# A lower bound from sets of anticommuting Pauli strings: three empty orbitals and one lone pair of ZnF⁻

ZnF⁻. It lies along z. We keep 2 electrons in 4 localized RHF/def2-SVP orbitals, and freeze the other 38. Filled in the mean field: 1 = s(Zn). Empty: 2 = px(Zn), 3 = py(Zn), 4 = pz(Zn). Only the repulsion integrals that round to at least 30 millihartree in size are kept, and the mean field of the others is included in h.

H = Σ h_pq E_pq + ½ Σ (pq|rs) (E_pq E_rs − δ_qr E_ps), where E_pq = a†_p↑ a_q↑ + a†_p↓ a_q↓. It is defined by these rounded integrals, in units of 10 millihartree, with h_pq = h_qp and (pq|rs) = (qp|rs) = (rs|pq). Any others are zero.
h11 = −34, h22 = −10, h33 = −10, h44 = 13, h14 = 3
(11|11) = 29, (11|22) = 30, (11|33) = 30, (11|44) = 28, (22|22) = 36, (22|33) = 32, (22|44) = 31, (33|33) = 36, (33|44) = 31, (44|44) = 35
(12|12) = 6, (13|13) = 6, (14|14) = 4, (24|24) = 3, (34|34) = 3
(11|14) = −3

Proved bounds are rounded outwards, and the gaps between them come from the printed numbers. Means, estimates and other approximate numbers below are rounded one at a time, so a list of them can miss its exact total in the last digit, and one that shows as zero may just be small. The bounds and gains that are used to compare choices come from unrounded coefficients, so a proof with rounded ones can differ from them. Choices that are combined are tuned again together, so their gains do not simply add.

The aim is to bound the lowest energy E with one up and one down electron from below, mainly by using which terms of H anticommute.

## Pauli strings

Give each spin orbital a qubit, and write a string as its 4 up qubits, a dot and its 4 down qubits. The Jordan–Wigner mapping turns an occupation into (1 − Z)/2, and a hop a†_p a_q + a†_q a_p into (XZ…ZX + YZ…ZY)/2, running from p to q. With fixed numbers of up and down electrons, exchanging X and Y in a half that has an even number of each, as all of ours do, leaves a string's mean unchanged, and so does exchanging the two halves, in a ground state that is even or odd under reversing all spins. So we may add up the coefficients of such equivalent strings, and later use whichever of them is convenient. Then E is the mean, in that ground state, of
164 − 60.5 ZIII·IIII − 96.5 IZII·IIII − 96.5 IIZI·IIII − 115.5 IIIZ·IIII + 12 ZZII·IIII + 12 ZIZI·IIII + 12 ZIIZ·IIII + 7.25 ZIII·ZIII + 15 ZIII·IZII + 15 ZIII·IIZI + 14 ZIII·IIIZ + 16 IZZI·IIII + 14 IZIZ·IIII + 9 IZII·IZII + 16 IZII·IIZI + 15.5 IZII·IIIZ + 14 IIZZ·IIII + 9 IIZI·IIZI + 15.5 IIZI·IIIZ + 8.75 IIIZ·IIIZ + 3 XZZX·IIII + 3 XZZX·ZIII + 6 XXII·XXII + 6 XZXI·XZXI + 4 XZZX·XZZX + 3 IXZX·IXZX + 3 IIXX·IIXX

Each string P has P² = 1, so 1 ± P = (1 ± P)²/2 is a square. Bounding every string by itself gives E ≥ 164 − 602 = −438.

## A trial state

H is small enough to diagonalize numerically, so we use the ground state and its energy to choose a short trial state, allowing up to nine configurations and 36 determinants in all. For an upper bound, mix these configurations, where |2000⟩ means a†_1↑ a†_1↓ acting on the vacuum, and so on:
φ1 = |2000⟩
φ2 = |0200⟩ + |0020⟩
The determinant |2000⟩ has the energy −2·34 + 29 = −39. By the Slater–Condon rules, the lower triangle of ⟨φi|H + 39|φj⟩ is
φ1: 0
φ2: 12, 110
Take ψ = 10 φ1 − φ2. Then ⟨ψ|H + 39|ψ⟩ = −130 and ⟨ψ|ψ⟩ = 102, so E ≤ −39 − 130/102 ≤ −40.27.

## Using the numbers of electrons

A term c P wastes |c| + c ⟨P⟩, which we work out, like the later slacks and sums of squares, from unrounded means. In ψ, the strings with only Z waste about 372.1, and the others waste 25.6. But the numbers of electrons are fixed, so
M↑ = −2 + ZIII·IIII + IZII·IIII + IIZI·IIII + IIIZ·IIII
is zero. So we can add ½ (M B + B M) for any B, which is the product M B without the pairs of strings that anticommute. Each string in B adds its coefficient to all its products with a single Z, so it can reduce several of them at once. We can also subtract a product (1 ± P)(1 ± P′) of commuting strings, which is a square, and wastes little if one factor nearly vanishes in ψ. We let B have a constant, each single Z and each hop with a nonzero (pq|rr), and allow every product in which P and P′ are single Z, or are ZZ that share a Z. We expect good multiples to cancel the strings whose signs are wrong for ψ, and to leave large ones with the right sign, as the next step will need those. To find the multiples, we don't use ψ, but look ahead, and tune them for a high bound together with sets of anticommuting strings of any size, with a small penalty on the products. We keep those multiples throughout, though others may suit single strings or pairs better. With multiples that were tuned numerically, together with anticommuting sets, adding
M↑ (43 − 4 ZIII·IIII − 8 IZII·IIII − 8 IIZI·IIII − 6 IIIZ·IIII − 6 IIII·ZIII − 9 IIII·IZII − 9 IIII·IIZI − 8 IIII·IIIZ)
and subtracting
1.25(1 + ZIII·IIII)(1 + IIII·ZIII) + 0.75(1 − IIIZ·IIII)(1 − IIII·IIIZ)
leaves the constant 50 and these strings.

| string | coefficient | mean in ψ |
| --- | --- | --- |
| IZII·IIII | −19.5 | 0.98 |
| IIZI·IIII | −19.5 | 0.98 |
| IIIZ·IIII | −43 | 1.00 |
| ZIIZ·IIII | 2 | −0.96 |
| IZII·IIZI | −2 | 0.96 |
| IZII·IIIZ | −1.5 | 0.98 |
| IIZI·IIIZ | −1.5 | 0.98 |
| XZZX·IIII | 3 | 0.00 |
| XZZX·ZIII | 3 | 0.00 |
| XXII·XXII | 6 | −0.20 |
| XZXI·XZXI | 6 | −0.20 |
| XZZX·XZZX | 4 | 0.00 |
| IXZX·IXZX | 3 | 0.00 |
| IIXX·IIXX | 3 | 0.00 |

The products waste about 0.1. Now the strings with only Z waste about 1.0 and the others 25.6, and bounding each by itself gives E ≥ 50 − 117 = −67.

## Pairs of anticommuting strings

Two strings anticommute when the number of places at which they have different letters, neither of them I, is odd. If all the strings in A = Σ c P anticommute with each other, their cross terms cancel and A² = Σ c². So for any r ≥ √(Σ c²), r + A ≥ (r + A)²/2r ≥ 0, and the whole set costs r in place of Σ |c|. We take r to be that root, rounded up. A small term x that joins a large term z then adds only about x²/2z. So we expect a string whose mean is small to do best with a partner that is large and already has the right sign. A large string can be divided among several sets, and it is best divided in proportion to the sizes of its partners.

Searching numerically through the 45 inequivalent pairs for the best bound, and then dropping any that add little, gives these.

| set | r | slack in ψ |
| --- | --- | --- |
| −8.4 IIIZ·IIII + 3 XZZX·IIII | 8.92 | 0.52 |
| −8.4 IIIZ·IIII + 3 XZZX·ZIII | 8.92 | 0.52 |
| −19.5 IZII·IIII + 6 XXII·XXII | 20.41 | 0.12 |
| −19.5 IIZI·IIII + 6 XZXI·XZXI | 20.41 | 0.12 |
| −11.4 IIIZ·IIII + 4 XZZX·XZZX | 12.09 | 0.69 |
| −8.4 IIIZ·IIII + 3 IXZX·IXZX | 8.92 | 0.52 |
| −6.4 IIIZ·IIII + 2.3 IIXX·IIYY | 6.81 | 0.41 |
| −2 IZII·IIZI + 0.7 IIXX·IIYY | 2.12 | 0.20 |

That leaves, outside any set,
2 ZIIZ·IIII − 1.5 IZII·IIIZ − 1.5 IIZI·IIIZ
whose sizes add up to 5, with a slack of about 0.14 in ψ.
Hence E ≥ 50 − 8.92 − 8.92 − 20.41 − 20.41 − 12.09 − 8.92 − 6.81 − 2.12 − 5 = −43.6.

## Larger sets

The same square shows that the means of anticommuting strings obey the uncertainty relation Σ ⟨P⟩² ≤ 1. The bound above, with its best shares, would be reached if each string had the mean −c/r of its set, or ±1 outside any set. A larger set can help only if those means break the relation. Repeat the numerical search, with sets of any size. Its result includes six larger sets. The table has the three with the largest r, and for comparison four random sets, cut to their three largest strings. The last column is what each would add alone to the pairs' bound (computed, not proved).

| source | strings | means that reach the bound | their sum of squares | the same sum in ψ | gain |
| --- | --- | --- | --- | --- | --- |
| the search | IIIZ·IIII, XZZX·ZIII, XZZX·XZZX, IIXX·IIYY | 0.94, −0.34, −0.34, −0.34 | 1.22 | 1.00 | 1.2 |
| the search | IZII·IIII, XXII·XXII, IXZX·IYZY | 0.96, −0.29, −0.34 | 1.11 | 1.00 | 0.7 |
| the search | IIZI·IIII, XZXI·XZXI, IIXX·IIYY | 0.96, −0.29, −0.34 | 1.11 | 1.00 | 0.6 |
| random | ZIIZ·IIII, XXII·XXII, IXZX·IYZY | −1.00, −0.29, −0.34 | 1.20 | 0.96 | 0.2 |
| random | ZIIZ·IIII, IXZX·IXZX, IIXX·IIYY | −1.00, −0.34, −0.34 | 1.22 | 0.92 | 0.2 |
| random | IZII·IIIZ, IIII·XZZX, XXII·XXII | 1.00, −0.34, −0.29 | 1.20 | 1.00 | 0.1 |
| random | IIZI·IIIZ, IIII·XZZX, IXZX·IXZX | 1.00, −0.34, −0.34 | 1.22 | 0.96 | 0.2 |

In full, that search gives these sets.

| set | r | slack in ψ |
| --- | --- | --- |
| 2 ZIIZ·IIII + 0.5 XXII·XXII + 0.5 XZXI·YZYI | 2.13 | 0.01 |
| −2 IZII·IIZI + 0.5 XXII·XXII + 0.5 XZXI·YZYI | 2.13 | 0.01 |
| −19.5 IZII·IIII + 5 XXII·XXII + 1.6 IXZX·IYZY | 20.2 | 0.10 |
| −19.5 IIZI·IIII + 5 XZXI·XZXI + 0.9 IIXX·IIYY | 20.16 | 0.06 |
| −25.9 IIIZ·IIII + 3 XZZX·ZIII + 4 XZZX·XZZX + 1.3 IIXX·IIYY | 26.42 | 0.52 |
| −17.1 IIIZ·IIII + 3 XZZX·IIII + 1.4 IXZX·IXZX + 0.8 IIXX·IIYY | 17.44 | 0.34 |

That leaves, outside any set,
−1.5 IZII·IIIZ − 1.5 IIZI·IIIZ
whose sizes add up to 3, with a slack of about 0.06 in ψ.
Hence E ≥ 50 − 2.13 − 2.13 − 20.2 − 20.16 − 26.42 − 17.44 − 3 = −41.48.

## Result

So −41.48 ≤ E ≤ −40.27 is proved for this Hamiltonian. The window is 1.21 wide (about 12 millihartree). Diagonalizing in floating point gives E ≈ −40.39, which isn't part of the proof.

# The same method for the π electrons of the radical cation of vinylamine

C₂H₅N⁺, the radical cation of vinylamine (SMILES C=CN, with its heavy atoms numbered from the left). Bond lengths in Å: C1–C2 1.39; C2–N 1.31. We keep 3 electrons in 3 atom-centred combinations of ROHF/def2-SVP orbitals of the doublet, and freeze the other 20. They are 1 = p(C1), 2 = p(C2), 3 = p(N). Only the Coulomb integrals (pp|qq) are kept, and the mean field of the others is included in h.

H = Σ h_pq E_pq + ½ Σ (pq|rs) (E_pq E_rs − δ_qr E_ps), where E_pq = a†_p↑ a_q↑ + a†_p↓ a_q↓. It is defined by these rounded integrals, in units of 10 millihartree, with h_pq = h_qp and (pq|rs) = (qp|rs) = (rs|pq). Any others are zero.
h11 = −107, h22 = −128, h33 = −151, h12 = −14, h13 = 2, h23 = −15
(11|11) = 59, (11|22) = 33, (11|33) = 21, (22|22) = 64, (22|33) = 35, (33|33) = 70

The aim is to bound the lowest energy E with two up and one down electron from below, mainly by using which terms of H anticommute.

## Pauli strings

Give each spin orbital a qubit, and write a string as its 3 up qubits, a dot and its 3 down qubits. With fixed numbers of up and down electrons, exchanging X and Y in a half that has an even number of each, as all of ours do, leaves a string's mean unchanged. So we may add up the coefficients of such equivalent strings, and later use whichever of them is convenient. Then E is the mean, in the ground state, of
−248.75 + 11.75 ZII·III + 14 IZI·III + 30 IIZ·III + 11.75 III·ZII + 14 III·IZI + 30 III·IIZ + 8.25 ZZI·III + 5.25 ZIZ·III + 14.75 ZII·ZII + 8.25 ZII·IZI + 5.25 ZII·IIZ + 8.75 IZZ·III + 8.25 IZI·ZII + 16 IZI·IZI + 8.75 IZI·IIZ + 5.25 IIZ·ZII + 8.75 IIZ·IZI + 17.5 IIZ·IIZ + 8.25 III·ZZI + 5.25 III·ZIZ + 8.75 III·IZZ − 14 XXI·III + 2 XZX·III − 15 IXX·III − 14 III·XXI + 2 III·XZX − 15 III·IXX

Bounding every string by itself gives E ≥ −248.75 − 310.75 = −559.5.

## A trial state

H is small enough to diagonalize numerically, so we use the ground state and its energy to choose a short trial state, allowing up to nine configurations and 36 determinants in all. For an upper bound, mix these configurations, where |↑02⟩ means a†_1↑ a†_3↑ a†_3↓ acting on the vacuum, and so on:
φ1 = |↑↑↓⟩ − 2|↑↓↑⟩ + |↓↑↑⟩
φ2 = |↑02⟩
φ3 = |0↑2⟩
φ4 = |02↑⟩
φ5 = |↑20⟩
φ6 = |20↑⟩
φ7 = |2↑0⟩
The determinant |↑↑↓⟩ has the energy −107 − 128 − 151 + 33 + 21 + 35 = −297. By the Slater–Condon rules, the lower triangle of ⟨φi|H + 297|φj⟩ is
φ1: 0
φ2: −45, 0
φ3: 0, −14, 7
φ4: 42, 0, 15, 24
φ5: −45, 0, 0, 2, 64
φ6: 42, −2, 0, 0, 0, 33
φ7: 0, 0, 0, 0, 14, −15, 80
Take ψ = 10 φ1 + 20 φ2 + 12 φ3 − 11 φ4 + 5 φ5 − 6 φ6 − 2 φ7. Then ⟨ψ|H + 297|ψ⟩ = −40820 and ⟨ψ|ψ⟩ = 1330, so E ≤ −297 − 40820/1330 ≤ −327.69.

## Using the numbers of electrons

A term c P wastes |c| + c ⟨P⟩, which we work out, like the later slacks and sums of squares, from unrounded means. In ψ, the strings with only Z waste about 205.8, because they can't all take their best signs at once, and the others waste 26.0. But the numbers of electrons are fixed, so
M↑ = 1 + ZII·III + IZI·III + IIZ·III
M↓ = −1 + III·ZII + III·IZI + III·IIZ
are zero. So we can add ½ (M B + B M) for any B, which is the product M B without the pairs of strings that anticommute. With multiples that were tuned numerically, together with anticommuting sets, adding
M↑ (−13 − 0.5 ZII·III − 4 IZI·III − 4.75 IIZ·III − 5.25 III·ZII − 8.75 III·IZI − 5.75 III·IIZ) + M↓ (−11.75 − 3 IZI·III − 3.5 III·ZII − 4.75 III·IZI + 0.75 III·IIZ)
and subtracting
1.75(1 − ZII·III)(1 − III·ZII) + 11.75(1 + IIZ·III)(1 + III·IIZ) + 3.5(1 + ZZI·III)(1 + ZII·ZII) + 0.5(1 − ZII·IZI)(1 − ZII·IIZ)
leaves the constant −284.25 and these strings.

| string | coefficient | mean in ψ |
| --- | --- | --- |
| IIZ·III | 0.5 | −0.81 |
| III·IZI | −1.75 | 0.18 |
| ZZI·III | 0.25 | −0.81 |
| ZII·ZII | 4.25 | −0.54 |
| IZI·ZII | −3.5 | 0.36 |
| IZI·IZI | 4.25 | −0.12 |
| III·ZIZ | 2.5 | −0.18 |
| III·IZZ | 4.25 | −0.79 |
| XXI·III | −14 | 0.78 |
| XZX·III | 2 | −0.29 |
| IXX·III | −15 | 0.47 |
| III·XXI | −14 | 0.36 |
| III·XZX | 2 | 0.39 |
| III·IXX | −15 | 0.88 |

The products waste about 1.3. Now the strings with only Z waste about 12.4 and the others 26.0, and bounding each by itself gives E ≥ −284.25 − 83.25 = −367.5.

## Pairs of anticommuting strings

Searching numerically through the 28 inequivalent pairs for the best bound, and then dropping any that add little, gives these.

| set | r | slack in ψ |
| --- | --- | --- |
| 4.25 ZII·ZII − 4.4 XXI·III | 6.12 | 0.38 |
| −2 XXI·III + 2 XZX·III | 2.83 | 0.68 |
| −3.5 IZI·ZII − 3.4 IYY·III | 4.88 | 2.03 |
| 4.25 IZI·IZI − 4.2 IYY·III | 5.98 | 3.48 |
| −7.6 XXI·III − 7.4 IYY·III | 10.61 | 1.20 |
| 2.35 III·IZZ − 2.5 III·XXI | 3.44 | 0.68 |
| 1.9 III·IZZ + 2 III·XZX | 2.76 | 2.04 |
| −1.75 III·IZI − 1.7 III·IYY | 2.44 | 0.64 |
| 2.5 III·ZIZ − 2.4 III·IYY | 3.47 | 0.92 |
| −11.5 III·XXI − 10.9 III·IYY | 15.85 | 2.16 |

That leaves, outside any set,
0.5 IIZ·III + 0.25 ZZI·III
whose sizes add up to 0.75, with a slack of about 0.15 in ψ.
Hence E ≥ −284.25 − 6.12 − 2.83 − 4.88 − 5.98 − 10.61 − 3.44 − 2.76 − 2.44 − 3.47 − 15.85 − 0.75 = −343.38.

## Larger sets

Repeat the numerical search, with sets of any size. Its result includes seven larger sets. The table has the three with the largest r, and for comparison four random sets, cut to their three largest strings. The last column is what each would add alone to the pairs' bound (computed, not proved).

| source | strings | means that reach the bound | their sum of squares | the same sum in ψ | gain |
| --- | --- | --- | --- | --- | --- |
| the search | IZI·ZII, XXI·III, IYY·III | 0.72, 0.72, 0.70 | 1.51 | 0.96 | 1.9 |
| the search | IZI·IZI, XXI·III, IYY·III | −0.72, 0.72, 0.70 | 1.51 | 0.85 | 2.3 |
| the search | III·ZIZ, III·XXI, III·IYY | −0.72, 0.72, 0.69 | 1.53 | 0.93 | 1.6 |
| random | IIZ·III, XZX·III, IXX·III | −1.00, −0.70, 0.70 | 1.98 | 0.96 | 0.4 |
| random | ZII·ZII, XXI·III, XZX·III | −0.70, 0.72, −0.70 | 1.49 | 0.99 | 1.1 |
| random | ZII·ZII, III·XXI, III·XZX | −0.70, 0.72, −0.72 | 1.54 | 0.58 | 0.7 |
| random | III·IZZ, III·XXI, III·XZX | −0.69, 0.72, −0.72 | 1.53 | 0.91 | 1.1 |

In full, that search gives these sets.

| set | r | slack in ψ |
| --- | --- | --- |
| 4.25 ZII·ZII − 3.2 XXI·III + 2 XZX·III | 5.69 | 0.30 |
| −3.5 IZI·ZII − 6.3 XXI·III − 8.7 IYY·III | 11.3 | 1.03 |
| 2.55 IZI·IZI − 4.5 XXI·III − 6.3 IYY·III | 8.16 | 1.37 |
| 4.25 III·IZZ − 3.2 III·XXI + 2 III·XZX | 5.69 | 1.96 |
| −1.75 III·IZI − 3.2 III·XXI − 4.4 III·IYY | 5.72 | 0.40 |
| 1.7 IZI·IZI − 3.2 III·XXI − 4.4 III·IYY | 5.7 | 0.48 |
| 2.5 III·ZIZ − 4.4 III·XXI − 6.2 III·IYY | 8.01 | 0.55 |

That leaves, outside any set,
0.5 IIZ·III + 0.25 ZZI·III
whose sizes add up to 0.75, with a slack of about 0.15 in ψ.
Hence E ≥ −284.25 − 5.69 − 11.3 − 8.16 − 5.69 − 5.72 − 5.7 − 8.01 − 0.75 = −335.27.

## Result

So −335.27 ≤ E ≤ −327.69 is proved for this Hamiltonian. The window is 7.58 wide (about 76 millihartree). Diagonalizing in floating point gives E ≈ −328.20, which isn't part of the proof.

# The same method for one C–N σ bond and one N–N π bond of azomethane with its N2–N3–C4 angle at 125°

Azomethane (C₂H₆N₂, SMILES C/N=N/C, with its heavy atoms numbered from the left), with its N2–N3–C4 angle set to 125°. Bond lengths in Å: C1–N2 1.43; N2–N3 1.24. We keep 4 electrons in 4 atom-centred combinations of RHF/6-31G* orbitals, and freeze the other 28. They are 1 = sp(C1→N2), 2 = sp(N2→C1), 3 = p(N2), 4 = p(N3). Only the Coulomb integrals (pp|qq) and the larger exchange integrals (pq|pq) are kept, and the mean field of the others is included in h.

H = Σ h_pq E_pq + ½ Σ (pq|rs) (E_pq E_rs − δ_qr E_ps), where E_pq = a†_p↑ a_q↑ + a†_p↓ a_q↓. It is defined by these rounded integrals, in units of 5 millihartree, with h_pq = h_qp and (pq|rs) = (qp|rs) = (rs|pq). Any others are zero.
h11 = −320, h22 = −457, h33 = −395, h44 = −299, h12 = −95, h34 = −36
(11|11) = 154, (11|22) = 106, (11|33) = 79, (11|44) = 52, (22|22) = 194, (22|33) = 142, (22|44) = 72, (33|33) = 143, (33|44) = 75, (44|44) = 143
(23|23) = 14

The aim is to bound the lowest energy E with two up and two down electrons from below, mainly by using which terms of H anticommute.

## Pauli strings

Give each spin orbital a qubit, and write a string as its 4 up qubits, a dot and its 4 down qubits. With fixed numbers of up and down electrons, exchanging X and Y in a half that has an even number of each, as all of ours do, leaves a string's mean unchanged, and so does exchanging the two halves, in a ground state that is even or odd under reversing all spins. So we may add up the coefficients of such equivalent strings, and later use whichever of them is convenient. Then E is the mean, in that ground state, of
−793.5 + 6 ZIII·IIII + 47 IZII·IIII + 34.5 IIZI·IIII + 28.5 IIIZ·IIII + 53 ZZII·IIII + 39.5 ZIZI·IIII + 26 ZIIZ·IIII + 38.5 ZIII·ZIII + 53 ZIII·IZII + 39.5 ZIII·IIZI + 26 ZIII·IIIZ + 64 IZZI·IIII + 36 IZIZ·IIII + 48.5 IZII·IZII + 71 IZII·IIZI + 36 IZII·IIIZ + 37.5 IIZZ·IIII + 35.75 IIZI·IIZI + 37.5 IIZI·IIIZ + 35.75 IIIZ·IIIZ − 190 XXII·IIII − 72 IIXX·IIII + 14 IXXI·IXXI

Bounding every string by itself gives E ≥ −793.5 − 1069.5 = −1863.

## A trial state

H is small enough to diagonalize numerically, so we use the ground state and its energy to choose a short trial state, allowing up to nine configurations and 36 determinants in all. For an upper bound, mix these configurations, where |02↑↓⟩ means a†_2↑ a†_2↓ a†_3↑ a†_4↓ acting on the vacuum, and so on:
φ1 = |↑↓↑↓⟩ − |↑↓↓↑⟩ − |↓↑↑↓⟩ + |↓↑↓↑⟩
φ2 = |02↑↓⟩ − |02↓↑⟩
φ3 = |20↑↓⟩ − |20↓↑⟩
φ4 = |↑↓20⟩ − |↓↑20⟩
φ5 = |0220⟩
φ6 = |2020⟩
φ7 = |↑↓02⟩ − |↓↑02⟩
φ8 = |0202⟩
φ9 = |2002⟩
The determinant |↑↓↑↓⟩ has the energy −320 − 457 − 395 − 299 + 106 + 79 + 52 + 142 + 72 + 75 = −945. By the Slater–Condon rules, the lower triangle of ⟨φi|H + 945|φj⟩ is
φ1: −28
φ2: −380, 40
φ3: −380, 0, 204
φ4: −144, 0, 0, 110
φ5: 0, −72, 0, −190, 118
φ6: 0, 0, −72, −190, 0, 128
φ7: −144, 0, 0, 0, 0, 0, 134
φ8: 0, −72, 0, 0, 0, 0, −190, 58
φ9: 0, 0, −72, 0, 0, 0, −190, 0, 212
Take ψ = 20 φ1 + 20 φ2 + 14 φ3 + 13 φ4 + 12 φ5 + 10 φ6 + 12 φ7 + 14 φ8 + 8 φ9. Then ⟨ψ|H + 945|ψ⟩ = −843570 and ⟨ψ|ψ⟩ = 3922, so E ≤ −945 − 843570/3922 ≤ −1160.08.

## Using the numbers of electrons

A term c P wastes |c| + c ⟨P⟩, which we work out, like the later slacks and sums of squares, from unrounded means. In ψ, the strings with only Z waste about 677.0, because they can't all take their best signs at once, and the others waste 25.9. But the numbers of electrons are fixed, so
M↑ = ZIII·IIII + IZII·IIII + IIZI·IIII + IIIZ·IIII
is zero. So we can add ½ (M B + B M) for any B, which is the product M B without the pairs of strings that anticommute. With multiples that were tuned numerically, together with anticommuting sets, adding
M↑ (−28.5 − 17.25 ZIII·IIII − 35.5 IZII·IIII − 28.5 IIZI·IIII − 8.75 IIIZ·IIII − 17.25 IIII·ZIII − 42 IIII·IZII − 29 IIII·IIZI − 8.75 IIII·IIIZ)
and subtracting
11.25(1 − ZIII·IIII)(1 − IIII·ZIII) + 3(1 + IIZI·IIII)(1 + IIII·IIZI) + 1.25(1 − ZIZI·IIII)(1 − ZIII·IIZI) + 2.75(1 − IZIZ·IIII)(1 − IZII·IIIZ)
leaves the constant −901.75 and these strings.

| string | coefficient | mean in ψ |
| --- | --- | --- |
| IZII·IIII | 18.5 | −0.15 |
| ZZII·IIII | 0.25 | −1.00 |
| ZIZI·IIII | −5 | 0.02 |
| ZIII·ZIII | 10 | −0.14 |
| ZIII·IZII | −6.25 | 0.14 |
| ZIII·IIZI | −5.5 | 0.02 |
| IZIZ·IIII | −5.5 | 0.02 |
| IZII·IZII | 6.5 | −0.14 |
| IZII·IIIZ | −12 | 0.02 |
| IIZZ·IIII | 0.25 | −1.00 |
| IIZI·IIZI | 2.5 | −0.42 |
| IIZI·IIIZ | −0.25 | 0.42 |
| IIIZ·IIIZ | 24.25 | −0.42 |
| XXII·IIII | −190 | 0.97 |
| IIXX·IIII | −72 | 0.90 |
| IXXI·IXXI | 14 | 0.00 |

The products waste about 10.2. Now the strings with only Z waste about 78.4 and the others 25.9, and bounding each by itself gives E ≥ −901.75 − 372.75 = −1274.5.

## Pairs of anticommuting strings

Searching numerically through the 26 inequivalent pairs for the best bound, and then dropping any that add little, gives these.

| set | r | slack in ψ |
| --- | --- | --- |
| 18.5 IZII·IIII − 44.8 XXII·IIII | 48.47 | 2.08 |
| 10 ZIII·ZIII − 24.3 XXII·IIII | 26.28 | 1.26 |
| −6.25 ZIII·IZII − 15.2 XXII·IIII | 16.44 | 0.79 |
| −5.5 ZIII·IIZI − 13.4 XXII·IIII | 14.49 | 1.32 |
| −5.5 IZIZ·IIII − 13.4 XXII·IIII | 14.49 | 1.32 |
| 6.5 IZII·IZII − 15.8 XXII·IIII | 17.09 | 0.82 |
| −12 IZII·IIIZ − 29.1 XXII·IIII | 31.48 | 2.87 |
| −5 ZIZI·IIII − 11.3 IIXX·IIII | 12.36 | 2.04 |
| 2.5 IIZI·IIZI − 5.7 IIXX·IIII | 6.23 | 0.02 |
| 24.25 IIIZ·IIIZ − 55 IIXX·IIII | 60.11 | 0.13 |
| −34 XXII·IIII + 14 IYYI·IXXI | 36.77 | 3.65 |

That leaves, outside any set,
0.25 ZZII·IIII + 0.25 IIZZ·IIII − 0.25 IIZI·IIIZ
whose sizes add up to 0.75, with a slack of about 0.14 in ψ.
Hence E ≥ −901.75 − 48.47 − 26.28 − 16.44 − 14.49 − 14.49 − 17.09 − 31.48 − 12.36 − 6.23 − 60.11 − 36.77 − 0.75 = −1186.71.

## Larger sets

Repeat the numerical search, with sets of any size. Its result includes six larger sets. The table has the three with the largest r, and for comparison four random sets, cut to their three largest strings. The last column is what each would add alone to the pairs' bound (computed, not proved).

| source | strings | means that reach the bound | their sum of squares | the same sum in ψ | gain |
| --- | --- | --- | --- | --- | --- |
| the search | IZII·IIII, XXII·IIII, IYYI·IXXI | −0.38, 0.92, −0.38 | 1.15 | 0.97 | 3.4 |
| the search | IZII·IIIZ, XXII·IIII, IYYI·IXXI | 0.38, 0.92, −0.38 | 1.15 | 0.95 | 2.8 |
| the search | ZIII·IZII, XXII·IIII, IYYI·IXXI | 0.38, 0.92, −0.38 | 1.15 | 0.97 | 1.8 |
| random | ZIII·IIZI, XXII·IIII, IYYI·IXXI | 0.38, 0.92, −0.38 | 1.15 | 0.95 | 1.7 |
| random | ZIII·IIZI, IIII·IIXX, IXXI·IYYI | 0.38, 0.92, −0.38 | 1.13 | 0.82 | 0.5 |
| random | IZIZ·IIII, IIXX·IIII, IYYI·IXXI | 0.38, 0.92, −0.38 | 1.13 | 0.82 | 0.5 |
| random | IZII·IIIZ, IIII·IIXX, IXXI·IYYI | 0.38, 0.92, −0.38 | 1.13 | 0.82 | 0.5 |

In full, that search gives these sets.

| set | r | slack in ψ |
| --- | --- | --- |
| 10 ZIII·ZIII − 26.7 XXII·IIII | 28.52 | 1.16 |
| 6.5 IZII·IZII − 17.4 XXII·IIII | 18.58 | 0.75 |
| 2.5 IIZI·IIZI − 6.7 IIXX·IIII | 7.16 | 0.05 |
| 24.25 IIIZ·IIIZ − 65.3 IIXX·IIII | 69.66 | 0.38 |
| 18.5 IZII·IIII − 51.2 XXII·IIII + 4.8 IYYI·IXXI | 54.66 | 2.04 |
| −5 ZIZI·IIII − 13.8 XXII·IIII + 1.3 IYYI·IXXI | 14.74 | 1.19 |
| −6.25 ZIII·IZII − 17.3 XXII·IIII + 1.7 IYYI·IXXI | 18.48 | 0.79 |
| −5.5 ZIII·IIZI − 15.2 XXII·IIII + 1.5 IYYI·IXXI | 16.24 | 1.31 |
| −5.5 IZIZ·IIII − 15.2 XXII·IIII + 1.5 IYYI·IXXI | 16.24 | 1.31 |
| −12 IZII·IIIZ − 33.2 XXII·IIII + 3.2 IYYI·IXXI | 35.45 | 2.84 |

That leaves, outside any set,
0.25 ZZII·IIII + 0.25 IIZZ·IIII − 0.25 IIZI·IIIZ
whose sizes add up to 0.75, with a slack of about 0.14 in ψ.
Hence E ≥ −901.75 − 28.52 − 18.58 − 7.16 − 69.66 − 54.66 − 14.74 − 18.48 − 16.24 − 16.24 − 35.45 − 0.75 = −1182.23.

## Result

So −1182.23 ≤ E ≤ −1160.08 is proved for this Hamiltonian. The window is 22.15 wide (about 111 millihartree). Diagonalizing in floating point gives E ≈ −1160.44, which isn't part of the proof.